Bounds on the lowest ²Σ⁺ and ⁴Σ⁺ levels of BLiH⁶⁺ (line, R = 0.8 bohr)

Three electrons move in the continuum around fixed nuclei: Li, B and H lie on a line in that order, with spacing R, where R = 0.8. In atomic units Ĥ = h₁ + h₂ + h₃ + 1/r₁₂ + 1/r₁₃ + 1/r₂₃, with h = −∇²/2 − 3/r_Li − 5/r_B − 1/r_H. Energies omit the nuclear repulsion, 5/0.8 + 15/0.8 + 3/1.6 = 26.875. The point group is C∞v, of whose rotations about the z axis only multiples of 45° are used to sort the states. In each of the sectors ²Σ⁺ (totally symmetric) and ⁴Σ⁺, the levels are E₀ ≤ E₁ ≤ …, with each multiplet counted once. Enclose E₀.

Bounds are rounded outwards (lower ones and ρ down, upper ones up). Percentage gaps come from the printed numbers.

The simplest bound unites the centres. With the hydrogen-like g_A = −∇²/2 − 9/r_A, h = (1/3)g_Li + (5/9)g_B + (1/9)g_H, so dropping the repulsion and filling each g's shells gives at least −91.125 for doublets (1s² 2s) and −60.75 for quartets (1s 2s 2p). The states of h below −1.95 are counted by the eigenvalues above 1 of its Birman–Schwinger kernel. Expanding that in 1950 Sturmians, with a bound on the rest, shows that eigenvalue number 31 is at most 0.967, so there are only 30: 10×σ + 6×π + 3×δ + φ. Gaussian orbitals |i⟩ approximate those, and 3×σ + 2×π more allow for correlation. Bounds on their residuals prove h ≥ Σ eᵢ|i⟩⟨i| − 1.95(1 − P), where P projects on all 37. These are the main ones used below, with their radius about the centre of charge, their mean inverse distance from each kind of centre (which shows where they sit) and their e:

orbital | √⟨r²⟩ | ⟨1/r_Li⟩ | ⟨1/r_B⟩ | ⟨1/r_H⟩ | e
1σ | 0.382 | 1.34 | 4.93 | 1.21 | −17.583
2σ | 0.731 | 3.22 | 1.58 | 0.75 | −10.681
1π | 0.865 | 1.13 | 1.49 | 0.90 | −7.069
3σ | 1.07 | 0.80 | 1.55 | 1.81 | −6.823
4σ | 1.1 | 1.24 | 1.15 | 0.96 | −5.159
5σ | 1.6 | 1.12 | 0.87 | 0.58 | −4.451
1δ | 1.5 | 0.75 | 0.82 | 0.66 | −3.886
6σ | 2.1 | 0.50 | 0.79 | 0.80 | −3.383
1φ | 2.3 | 0.49 | 0.51 | 0.46 | −2.377

Without repulsion a configuration has its bare energy, the sum of its e. Bazley's projection restores part of the repulsion: by Cauchy–Schwarz, 1/r₁₂ is at least the operator that is (Q r₁₂ Q)⁻¹ on a set Q of orbital pairs and 0 elsewhere. One use of it is to split Ĥ into pairs, as half the sum of hᵢ + hⱼ + 2/rᵢⱼ. Each term is then above −25.837 (³Σ⁺) as a triplet and −30.071 (¹Σ⁺) as a singlet. That gives (3/4)(−25.837 − 30.071) ≥ −41.931 for doublets, which have on average 3/2 pairs of each kind, and (3/2)(−25.837) ≥ −38.756 for quartets, whose three pairs are all triplets. With the three projected repulsions kept together, a state with an electron outside P is only known to lie above the other two electrons' bound plus that electron's −1.95. That is a ceiling on the bounds, at −32.528 − 1.95 = −34.478 for doublets and −27.034 − 1.95 = −28.984 for quartets. With all pairs in Q, the sectors with the lowest bounds are:

sector | lowest configuration | bare | configurations | E₀ ≥
²Σ⁺ | (1σ)² 2σ | −17.583 − 17.583 − 10.681 = −45.847 | 1933 | −40.650
²Π | (1σ)² 1π | −17.583 − 17.583 − 7.069 = −42.235 | 2816 | −37.168
²Δ | (1σ)² 1δ | −17.583 − 17.583 − 3.886 = −39.052 | 2081 | −34.984
²Φ | (1σ)² 1φ | −17.583 − 17.583 − 2.377 = −37.543 | 1402 | ceiling
⁴Σ⁺ | 1σ 2σ 3σ | −17.583 − 10.681 − 6.823 = −35.087 | 797 | −31.996
⁴Π | 1σ 2σ 1π | −17.583 − 10.681 − 7.069 = −35.333 | 1313 | −31.895
⁴Δ | 1σ 2σ 1δ | −17.583 − 10.681 − 3.886 = −32.150 | 955 | −29.536
⁴Σ⁻ | 1σ (1π)² | −17.583 − 7.069 − 7.069 = −31.721 | 667 | ceiling
⁴Φ | 1σ 2σ 1φ | −17.583 − 10.681 − 2.377 = −30.641 | 634 | ceiling

The next bare energies in ²Σ⁺ are (1σ)² 3σ at −41.989, (1σ)² 4σ at −40.325 and (1σ)² 5σ at −39.617. The next bare energies in ⁴Σ⁺ are 1σ 2σ 4σ at −33.423, 1σ 2σ 5σ at −32.715 and 1σ 2σ 6σ at −31.647. With Q limited to pairs of the lowest orbitals (29 s in all), the ceiling and the first two levels' bounds are:

orbitals | ²Σ⁺ ceiling | E₀ ≥ | E₁ ≥ | ⁴Σ⁺ ceiling | E₀ ≥ | E₁ ≥
2 | −34.822 | −41.205 | −39.696 | −29.092 | −33.966 | −32.302
4 | −34.811 | −41.193 | −39.685 | −29.092 | −33.966 | −32.302
5 | −34.752 | −41.117 | −37.962 | −29.075 | −32.285 | −32.238
7 | −34.734 | −41.038 | −37.541 | −29.048 | −32.190 | −30.596
13 | −34.728 | −41.027 | −37.530 | −29.047 | −32.185 | −30.589
18 | −34.709 | −40.999 | −37.462 | −29.040 | −32.140 | −30.546
30 | −34.696 | −40.971 | −37.432 | −29.033 | −32.119 | −30.536
32 | −34.661 | −40.859 | −37.382 | −28.999 | −32.061 | −30.469
37 | −34.478 | −40.650 | −37.117 | −28.984 | −31.996 | −30.441

For a normalized ψ of K symmetrized correlated Gaussians, λ = ⟨Ĥ⟩ is an upper bound and r = (Ĥ − λ)ψ is the residual. If λ < ρ ≤ E₁, then (Ĥ − E₀)(Ĥ − ρ) ≥ 0, which gives Temple's E₀ ≥ λ − ‖r‖²/(ρ − λ). Even with half its kinetic energy, h is certified to stay above −32. So with T the electrons' kinetic energy and any s > 0, Ĥ + c ≥ (T + s)/2 for c = 96 + s/2. Dividing the product by Ĥ + c discounts the residual's short wavelengths, and gives the weighted bound E₀ ≥ λ − μ(ρ + c)/(ρ − λ) for a certified μ ≥ 2⟨r|(T + s)⁻¹|r⟩. Both norms are rounded up far enough to cover the rounding of λ.

²Σ⁺ has ρ = −37.12, s = 20 and c = 106:

K | λ | ‖r‖² | μ | Temple's bound | weighted bound | seconds
4 | −39.226 | 350 | 1.68 | −205.5 | −94.174 | 0.2
8 | −39.969 | 200 | 0.416 | −110.2 | −50.027 | 0.5
16 | −40.194 | 119 | 0.163 | −79.0 | −43.847 | 1.1
32 | −40.259 | 78.1 | 0.0585 | −65.2 | −41.543 | 2.9
64 | −40.280 | 44.3 | 0.0134 | −54.3 | −40.573 | 9.3
128 | −40.2856 | 20.9 | 0.00308 | −46.89 | −40.3527 | 34
256 | −40.2866 | 10.6 | 0.000582 | −43.64 | −40.2993 | 140

In the last row ρ − λ = 3.1666, so the weighted bound subtracts 0.000582·68.88/3.1666 ≤ 0.0127.

⁴Σ⁺ has ρ = −30.45, s = 20 and c = 106:

K | λ | ‖r‖² | μ | Temple's bound | weighted bound | seconds
4 | −31.331 | 172 | 0.586 | −226.6 | −81.584 | 0.2
8 | −31.619 | 148 | 0.381 | −158.3 | −56.243 | 0.5
16 | −31.822 | 110 | 0.174 | −112.0 | −41.404 | 1.1
32 | −31.903 | 60.0 | 0.0541 | −73.2 | −34.716 | 2.9
64 | −31.925 | 35.4 | 0.0147 | −56.0 | −32.678 | 11
128 | −31.931 | 16.3 | 0.00314 | −43.0 | −32.092 | 37
256 | −31.9328 | 7.80 | 0.000626 | −37.20 | −31.9647 | 140

In the last row ρ − λ = 1.4828, so the weighted bound subtracts 0.000626·75.55/1.4828 ≤ 0.0319.

Here are the lower bounds together. In brackets is each one's gap to the best upper bound, relative to the ionization energy (the ion's ground energy, from a separate trial function, less this level's upper bound: −32.250 + 40.286 = 8.036 for ²Σ⁺) and the mean electron repulsion (3.023 for ⁴Σ⁺).

method | ²Σ⁺ | ⁴Σ⁺
united centres | −91.125 (633%) | −60.75 (953%)
bare | −45.847 (69%) | −35.087 (104%)
pairs | −41.931 (20%) | −38.756 (226%)
Bazley, 37 orbitals | −40.650 (4.5%) | −31.996 (2.1%)
Temple | −43.64 (42%) | −37.20 (174%)
weighted | −40.2993 (0.16%) | −31.9647 (1.1%)
E₀ ∈ | [−40.2993, −40.2866] | [−31.9647, −31.9328]

⁴Σ⁺ − ²Σ⁺ is in [8.3219, 8.3665], and the first row whose bound on ⁴Σ⁺ proves that order is "bare". Adding 26.875 for the centres puts ²Σ⁺ above −13.425, at least 13.047 above separated ground-state B³⁺ + Li²⁺ + H⁺ (at most −(5 − 5/16)² − 9/2 ≤ −26.472, by a screened 1s² trial function). Adding 26.875 for the centres puts ⁴Σ⁺ above −5.090, at least 12.410 above separated ground-state B⁴⁺ + Li²⁺ + H (−25/2 − 9/2 − 1/2 = −17.5). The lowest doublet is ²Σ⁺, as the same methods give ²Π ≥ −37.168, ²Δ ≥ −34.984 and at least −34.478 in every other sector. The lowest quartet is ⁴Σ⁺, as the same methods give ⁴Π ≥ −31.895, ⁴Δ ≥ −29.536 and at least −28.984 in every other sector. The last trial functions have these means, which are not bounds (Σ runs over the electrons or their pairs, and equivalent centres are averaged):

state | kinetic energy | r₁₂ | Σ1/rᵢⱼ | Σ1/r_Li | Σ1/r_B | Σ1/r_H
²Σ⁺ | 28.586 | 0.786 | 5.288 | 5.839 | 10.695 | 3.166
⁴Σ⁺ | 23.403 | 1.21 | 3.023 | 5.261 | 7.779 | 3.679